Keeping one direction of a positive remainder for a linear rotor in an axial field

(a) A linear rotor has H = L² + V with V = −4 cos θ + cos²θ, in units of its rotational constant. E₀ is its lowest energy with L_z = 2. Compare V with a solvable potential, then improve that bound by the Cauchy–Schwarz inequality.
(b) As in (a), with V = −4 cos θ + 4 cos²θ.
(c) As in (a), with V = −4 cos θ + 10 cos²θ.

Bounds are rounded outwards (lower ones down, upper ones up). Percentages come from the rounded numbers as printed.

(a) Writing ψ = f(θ) sin²θ e^(2iϕ) turns H into −∇² + V on f, where ∇²f = f″ + 5f′ cot θ, with weight sin⁵θ, and V gains the constant 6. With c = cos θ ∈ [−1, 1] and the constant 6 included, V = c² − 4c + 6.

Without V, H₀ has the levels n(n + 5), with φ = 1 at energy e₀ = 0 and a gap Δ = 6 above it. The remainder P = V − 3 is nonnegative,
  V − 3 = c² − 4c + 3 = (1 − c)(3 − c) ≥ 0
and dropping it gives E₀ ≥ 3.

Keep instead P ≥ |Pφ⟩⟨Pφ|/⟨P⟩ and H₀ ≥ e₀ + Δ(1 − |φ⟩⟨φ|). Their sum exceeds e₀ by at least the lower eigenvalue δ of a 2 × 2 matrix on the span of φ and Pφ, with trace Δ + ⟨P²⟩/⟨P⟩ and determinant Δ⟨P⟩. Averaging over the normalized measure, ⟨cⁿ⁺²⟩/⟨cⁿ⟩ = (n + 1)/(n + 7) and odd moments vanish, so ⟨c²⟩ = 1/7 and ⟨c⁴⟩ = 1/21. Then
  ⟨P⟩ = ⟨c² − 4c + 3⟩ = 1/7 + 3 = 22/7
  ⟨P²⟩ = ⟨c⁴ − 8c³ + 22c² − 24c + 9⟩ = 1/21 + 22/7 + 9 = 256/21
  trace = 6 + (256/21)/(22/7) = 326/33 and determinant = 132/7
so E₀ ≥ 3 + δ = 3 + 163/33 − √((163/33)² − 132/7) > 5.585. From above, φ itself gives E₀ ≤ 3 + 22/7 = 43/7 < 6.143.

Take f = 1 + 3c/4 + c²/4, so that f′ = (−c/2 − 3/4) sin θ. With ⟨c⁶⟩ = 5/231 as well,
  norm = ⟨c⁴/16 + 3c³/8 + 17c²/16 + 3c/2 + 1⟩ = 1/336 + 17/112 + 1 = 97/84
  kinetic = ⟨−c⁴/4 − 3c³/4 − 5c²/16 + 3c/4 + 9/16⟩ = −1/84 − 5/112 + 9/16 = 85/168
  potential = ⟨c⁶/16 + c⁵/8 − c⁴/16 − c³/2 + 11c²/8 + 5c + 6⟩ = 5/3696 − 1/336 + 11/56 + 6 = 477/77
and E₀ ≤ (85/168 + 477/77)/(97/84) = 12383/2134 < 5.803.

So 5.585 ≤ E₀ ≤ 5.803, a gap of 2.5% of the height above the bottom of the well (8.79). Numerically (uncertified) E₀ ≈ 5.7895. On the same scale the lower bounds 3.000 and 5.585 miss it by 32% and 2.3%, and the upper bounds 6.143 and 5.803 by 4.0% and 0.15%. The projection recovers 93% of what dropping P lost.

(b) With c = cos θ ∈ [−1, 1] and the constant 6 included, V = 4c² − 4c + 6.

Without V, H₀ has the levels n(n + 5), with φ = 1 at energy e₀ = 0 and a gap Δ = 6 above it. The remainder P = V − 5 is nonnegative,
  V − 5 = 4c² − 4c + 1 = 4(c − 1/2)² ≥ 0
and dropping it gives E₀ ≥ 5.

Averaging over the normalized measure, ⟨cⁿ⁺²⟩/⟨cⁿ⟩ = (n + 1)/(n + 7) and odd moments vanish, so ⟨c²⟩ = 1/7 and ⟨c⁴⟩ = 1/21. Then
  ⟨P⟩ = ⟨4c² − 4c + 1⟩ = 4/7 + 1 = 11/7
  ⟨P²⟩ = ⟨16c⁴ − 32c³ + 24c² − 8c + 1⟩ = 16/21 + 24/7 + 1 = 109/21
  trace = 6 + (109/21)/(11/7) = 307/33 and determinant = 66/7
so E₀ ≥ 5 + δ = 5 + 307/66 − √((307/66)² − 66/7) > 6.157. From above, φ itself gives E₀ ≤ 5 + 11/7 = 46/7 < 6.572.

Take f = 1 + 2c/3 − c²/3, so that f′ = (2c/3 − 2/3) sin θ. With ⟨c⁶⟩ = 5/231 as well,
  norm = ⟨c⁴/9 − 4c³/9 − 2c²/9 + 4c/3 + 1⟩ = 1/189 − 2/63 + 1 = 184/189
  kinetic = ⟨−4c⁴/9 + 8c³/9 − 8c/9 + 4/9⟩ = −4/189 + 4/9 = 80/189
  potential = ⟨4c⁶/9 − 20c⁵/9 + 14c⁴/9 + 32c³/9 − 8c²/3 + 4c + 6⟩ = 20/2079 + 2/27 − 8/21 + 6 = 3952/693
and E₀ ≤ (80/189 + 3952/693)/(184/189) = 1592/253 < 6.293.

So 6.157 ≤ E₀ ≤ 6.293, a gap of 1.9% of the height above the bottom of the well (7.24). Numerically (uncertified) E₀ ≈ 6.2419. On the same scale the lower bounds 5.000 and 6.157 miss it by 17% and 1.2%, and the upper bounds 6.572 and 6.293 by 4.6% and 0.71%. The projection recovers 93% of what dropping P lost.

(c) With c = cos θ ∈ [−1, 1] and the constant 6 included, V = 10c² − 4c + 6.

Without V, H₀ has the levels n(n + 5), with φ = 1 at energy e₀ = 0 and a gap Δ = 6 above it. The remainder P = V − 28/5 is nonnegative,
  V − 28/5 = 10c² − 4c + 2/5 = 10(c − 1/5)² ≥ 0
and dropping it gives E₀ ≥ 28/5.

Averaging over the normalized measure, ⟨cⁿ⁺²⟩/⟨cⁿ⟩ = (n + 1)/(n + 7) and odd moments vanish, so ⟨c²⟩ = 1/7 and ⟨c⁴⟩ = 1/21. Then
  ⟨P⟩ = ⟨10c² − 4c + 2/5⟩ = 10/7 + 2/5 = 64/35
  ⟨P²⟩ = ⟨100c⁴ − 80c³ + 24c² − 16c/5 + 4/25⟩ = 100/21 + 24/7 + 4/25 = 4384/525
  trace = 6 + (4384/525)/(64/35) = 317/30 and determinant = 384/35
so E₀ ≥ 28/5 + δ = 28/5 + 317/60 − √((317/60)² − 384/35) > 6.767. From above, φ itself gives E₀ ≤ 28/5 + 64/35 = 52/7 < 7.429.

Take f = 1 + c/2 − c²/2, so that f′ = (c − 1/2) sin θ. With ⟨c⁶⟩ = 5/231 as well,
  norm = ⟨c⁴/4 − c³/2 − 3c²/4 + c + 1⟩ = 1/84 − 3/28 + 1 = 19/21
  kinetic = ⟨−c⁴ + c³ + 3c²/4 − c + 1/4⟩ = −1/21 + 3/28 + 1/4 = 13/42
  potential = ⟨5c⁶/2 − 6c⁵ − 4c⁴ + 10c³ + 3c²/2 + 2c + 6⟩ = 25/462 − 4/21 + 3/14 + 6 = 468/77
and E₀ ≤ (13/42 + 468/77)/(19/21) = 2951/418 < 7.060.

So 6.767 ≤ E₀ ≤ 7.060, a gap of 3.9% of the height above the bottom of the well (7.44). Numerically (uncertified) E₀ ≈ 7.0372. On the same scale the lower bounds 5.600 and 6.767 miss it by 19% and 3.6%, and the upper bounds 7.429 and 7.060 by 5.3% and 0.31%. The projection recovers 81% of what dropping P lost.